Ising chain, with J₁, J₂, J₃, K, L and h

An infinite chain has spins σ = ±1. The energy is the sum over i of w = J₁σᵢ₋₁σᵢ + J₂σᵢ₋₂σᵢ + J₃σᵢ₋₃σᵢ + Kσᵢ₋₂σᵢ₋₁σᵢ + Lσᵢ₋₄σᵢ₋₂σᵢ − hσᵢ. Bound the least energy per site, E₀, over all sequences, for (J₁, J₂, J₃, K, L, h) = (−1, 2, 2, −2, 2, 3), (−3, −1, 2, 1, 1, 2) and (3, 1, 2, 1, −1, 6).

A sequence is a walk v → v′ on 16 states, the last four symbols, and w(x) is the cost of appending x. For any function u, u(v′) − u(v) telescopes, so E₀ ≥ min [w + u(v′) − u(v)] over all steps. Any cycle's mean cost is an upper bound, and the best u reaches the minimum mean cycle.

For (−1, 2, 2, −2, 2, 3), no step is cheaper than appending + to +−−−, so E₀ ≥ 1 − 2 − 2 − 2 − 2 − 3 = −10. Howard's policy iteration chooses one step p from each state, at first the cheapest. It keeps the best cycle, reroutes the states that miss it, and solves u(v) = w − (cycle mean) + u(v′) along p. The next round takes the steps of least w + u(v′). The table gives each round's p, after rerouting, and its u.

v | w(+) | w(−) | p₁ | u₁ | p₂ | u₂ | p₃ | u₃ | p₄ | u₄
++++ | 0 | 0 | + | 0 | − | −2 | − | 0 | − | 0
+++− | 6 | −6 | − | −32 | − | −4 | − | −16/3 | − | −16/3
++−+ | −4 | 4 | + | −12 | − | 10 | + | 4 | + | 4
++−− | −6 | 6 | + | −26 | + | 0 | + | −14/3 | + | −14/3
+−++ | −4 | 4 | + | −8 | − | 6 | + | 8/3 | + | 8/3
+−+− | 2 | −2 | − | −24 | − | 4 | − | 6 | − | 8/3
+−−+ | −8 | 8 | + | −20 | + | 4 | + | −4 | + | −4
+−−− | −10 | 10 | + | −26 | + | 0 | + | −14/3 | + | −14/3
−+++ | −4 | 4 | + | −4 | − | 2 | + | 4/3 | + | 4/3
−++− | 2 | −2 | − | −28 | − | 0 | − | −4/3 | − | −4/3
−+−+ | 0 | 0 | + | −8 | − | 6 | − | 34/3 | + | 8
−+−− | −2 | 2 | + | −22 | − | 4 | − | 8/3 | + | −2/3
−−++ | −8 | 8 | + | −12 | − | 10 | + | −4/3 | + | −4/3
−−+− | −2 | 2 | + | −10 | − | 8 | + | 44/3 | − | 20/3
−−−+ | −4 | 4 | + | −16 | + | 8 | + | 0 | + | 0
−−−− | −6 | 6 | + | −22 | + | 4 | + | −2/3 | + | −2/3

Gaps are relative to the full range of the energy per site, from the minimum to the maximum mean cycle, 34/3.
Round 1: repeating (+) gives E₀ ≤ 0. The worst step, ++++ → +++−, gives E₀ ≥ −32, a gap of 282%.
Round 2: repeating (++−−) gives E₀ ≤ −2. The worst step, −−++ → −+++, gives E₀ ≥ −8 + 2 − 10 = −16, a gap of 124%.
Round 3: repeating (−−++++) gives E₀ ≤ −16/3. The worst step, −−+− → −+−−, gives E₀ ≥ 2 + 8/3 − 44/3 = −10, a gap of 41%.
Round 4: repeating (−−++++) gives E₀ ≤ −16/3. Take u = u₄. Then no excess Δ = w + u(v′) − u(v) + 16/3 is negative:

v | u | Δ(+) | Δ(−)
++++ | 0 | 16/3 | 0
+++− | −16/3 | 62/3 | 0
++−+ | 4 | 0 | 8
++−− | −14/3 | 0 | 34/3
+−++ | 8/3 | 0 | 16/3
+−+− | 8/3 | 38/3 | 0
+−−+ | −4 | 0 | 24
+−−− | −14/3 | 0 | 58/3
−+++ | 4/3 | 0 | 8/3
−++− | −4/3 | 38/3 | 0
−+−+ | 8 | 0 | 0
−+−− | −2/3 | 0 | 10/3
−−++ | −4/3 | 0 | 40/3
−−+− | 20/3 | 14/3 | 0
−−−+ | 0 | 0 | 16
−−−− | −2/3 | 0 | 34/3

Δ vanishes along ++−− → +−−+ → −−++ → −+++ → ++++ → +++− → ++−−, which repeats (++++−−), so E₀ = (J₁ − J₂ − J₃ + K − 3L − h)/3 = −16/3. No other cycle ties. A cheapest fault, …(++++−−) +++−− (++++−−)…, pays 8/3 on −+++ → +++−. Now vary J₂ alone. As E₀ is concave, certificates at the crossings and limits (not shown) prove the whole table.

a ground state | E₀ | range
(+) | J₂ − 2 | J₂ ≤ −2
(++++−−) | (−14 − J₂)/3 | −2 ≤ J₂ ≤ 4
(+++−−) | (−18 − 3J₂)/5 | 4 ≤ J₂ ≤ 9
(++−−) | −J₂ | J₂ ≥ 9

For (−3, −1, 2, 1, 1, 2), no step is cheaper than appending + to +−−+, so E₀ ≥ −3 + 1 − 2 − 1 − 1 − 2 = −8.

v | w(+) | w(−) | p₁ | u₁ | p₂ | u₂ | p₃ | u₃
++++ | −2 | 2 | + | 0 | − | 14/3 | − | 0
+++− | 2 | −2 | − | −12 | − | 0 | − | −36/7
++−+ | −4 | 4 | + | −8 | + | 2 | + | −32/7
++−− | 4 | −4 | − | −12 | − | −2/3 | − | −44/7
+−++ | −6 | 6 | + | −6 | + | 10/3 | + | −26/7
+−+− | −2 | 2 | + | −6 | − | 2 | − | −22/7
+−−+ | −8 | 8 | + | −14 | + | −4 | + | −74/7
+−−− | 0 | 0 | + | −10 | + | 2/3 | + | −38/7
−+++ | −4 | 4 | + | −2 | − | 20/3 | + | −6/7
−++− | 0 | 0 | + | −6 | − | 2 | − | −22/7
−+−+ | −2 | 2 | + | −6 | + | 4 | + | −18/7
−+−− | 6 | −6 | − | −14 | − | −8/3 | − | −58/7
−−++ | −8 | 8 | + | −8 | + | 4/3 | + | −40/7
−−+− | −4 | 4 | + | −8 | + | 8/3 | + | −24/7
−−−+ | −6 | 6 | + | −12 | + | −2 | + | −60/7
−−−− | 2 | −2 | + | −8 | + | 8/3 | + | −24/7

Gaps are relative to the full range, 64/7.
Round 1: repeating (+) gives E₀ ≤ −2. The worst step, ++++ → +++−, gives E₀ ≥ 2 − 12 = −10, a gap of 88%.
Round 2: repeating (−−+++−) gives E₀ ≤ −8/3. The worst step, −+++ → ++++, gives E₀ ≥ −4 + 14/3 − 20/3 = −6, a gap of 36%.
Round 3: repeating (−−−++++) gives E₀ ≤ −22/7. Take u = u₃. Then no excess Δ = w + u(v′) − u(v) + 22/7 is negative:

v | u | Δ(+) | Δ(−)
++++ | 0 | 8/7 | 0
+++− | −36/7 | 40/7 | 0
++−+ | −32/7 | 0 | 60/7
++−− | −44/7 | 20/7 | 0
+−++ | −26/7 | 0 | 68/7
+−+− | −22/7 | 12/7 | 0
+−−+ | −74/7 | 0 | 128/7
+−−− | −38/7 | 0 | 36/7
−+++ | −6/7 | 0 | 20/7
−++− | −22/7 | 12/7 | 0
−+−+ | −18/7 | 0 | 32/7
−+−− | −58/7 | 48/7 | 0
−−++ | −40/7 | 0 | 96/7
−−+− | −24/7 | 0 | 16/7
−−−+ | −60/7 | 0 | 100/7
−−−− | −24/7 | 0 | 8/7

Δ vanishes along +−−− → −−−+ → −−++ → −+++ → ++++ → +++− → ++−− → +−−−, which repeats (++++−−−), so E₀ = (3J₁ − J₂ − 5J₃ + K − 3L − h)/7 = −22/7. No other cycle ties. A cheapest fault, …(++++−−−) +++++−−− (++++−−−)…, pays 8/7 on ++++ → ++++. Now vary J₂ alone.

a ground state | E₀ | range
(+) | J₂ − 1 | J₂ ≤ −2
(++++−−−) | (−23 − J₂)/7 | −2 ≤ J₂ ≤ 3/2
(+++−−) | (−13 − 3J₂)/5 | 3/2 ≤ J₂ ≤ 13/2
(++−−) | −J₂ | J₂ ≥ 13/2

For (3, 1, 2, 1, −1, 6), no step is cheaper than appending + to +−+−, so E₀ ≥ −3 + 1 − 2 − 1 − 1 − 6 = −12.

v | w(+) | w(−) | p₁ | u₁ | p₂ | u₂
++++ | 0 | 0 | − | 4 | − | 14/3
+++− | −8 | 8 | + | 0 | + | 0
++−+ | −2 | 2 | + | 4 | − | 10/3
++−− | −6 | 6 | + | 0 | + | 8/3
+−++ | −4 | 4 | + | 2 | + | 10/3
+−+− | −12 | 12 | + | −6 | + | −10/3
+−−+ | −6 | 6 | + | 2 | + | 4
+−−− | −10 | 10 | + | −6 | + | −10/3
−+++ | 2 | −2 | − | 2 | − | 8/3
−++− | −6 | 6 | + | 2 | + | 2
−+−+ | −4 | 4 | + | 2 | + | 4
−+−− | −8 | 8 | + | −2 | + | 2/3
−−++ | −2 | 2 | + | 4 | + | 16/3
−−+− | −10 | 10 | + | −4 | + | −4/3
−−−+ | −8 | 8 | + | 0 | + | 2
−−−− | −12 | 12 | + | −8 | + | −16/3

Gaps are relative to the full range, 50/3.
Round 1: repeating (+++−) gives E₀ ≤ −4. The worst step, ++−+ → +−+−, gives E₀ ≥ 2 − 6 − 4 = −8, a gap of 24%.
Round 2: repeating (+−+++−) gives E₀ ≤ −14/3. Take u = u₂. Then no excess Δ = w + u(v′) − u(v) + 14/3 is negative:

v | u | Δ(+) | Δ(−)
++++ | 14/3 | 14/3 | 0
+++− | 0 | 0 | 46/3
++−+ | 10/3 | 8/3 | 0
++−− | 8/3 | 0 | 14/3
+−++ | 10/3 | 0 | 22/3
+−+− | −10/3 | 0 | 62/3
+−−+ | 4 | 0 | 16/3
+−−− | −10/3 | 0 | 38/3
−+++ | 8/3 | 26/3 | 0
−++− | 2 | 0 | 34/3
−+−+ | 4 | 0 | 4/3
−+−− | 2/3 | 0 | 26/3
−−++ | 16/3 | 0 | 10/3
−−+− | −4/3 | 0 | 50/3
−−−+ | 2 | 0 | 28/3
−−−− | −16/3 | 0 | 50/3

Δ vanishes along +−+− → −+−+ → +−++ → −+++ → +++− → ++−+ → +−+−, which repeats (+++−+−), so E₀ = (J₂ + 3L − J₁ − J₃ − K − h)/3 = −14/3. No other cycle ties. A cheapest fault, …(+++−+−) +− (+++−+−)…, pays 4/3 on −+−+ → +−+−. Now vary K alone.

a ground state | E₀ | range
(+) | K − 1 | K ≤ −3
(+−) | −4 | −3 ≤ K ≤ −1
(+++−+−) | (−13 − K)/3 | −1 ≤ K ≤ 5
(+++−) | (−7 − K)/2 | 5 ≤ K ≤ 19/3
(++−) | (−1 − 3K)/3 | K ≥ 19/3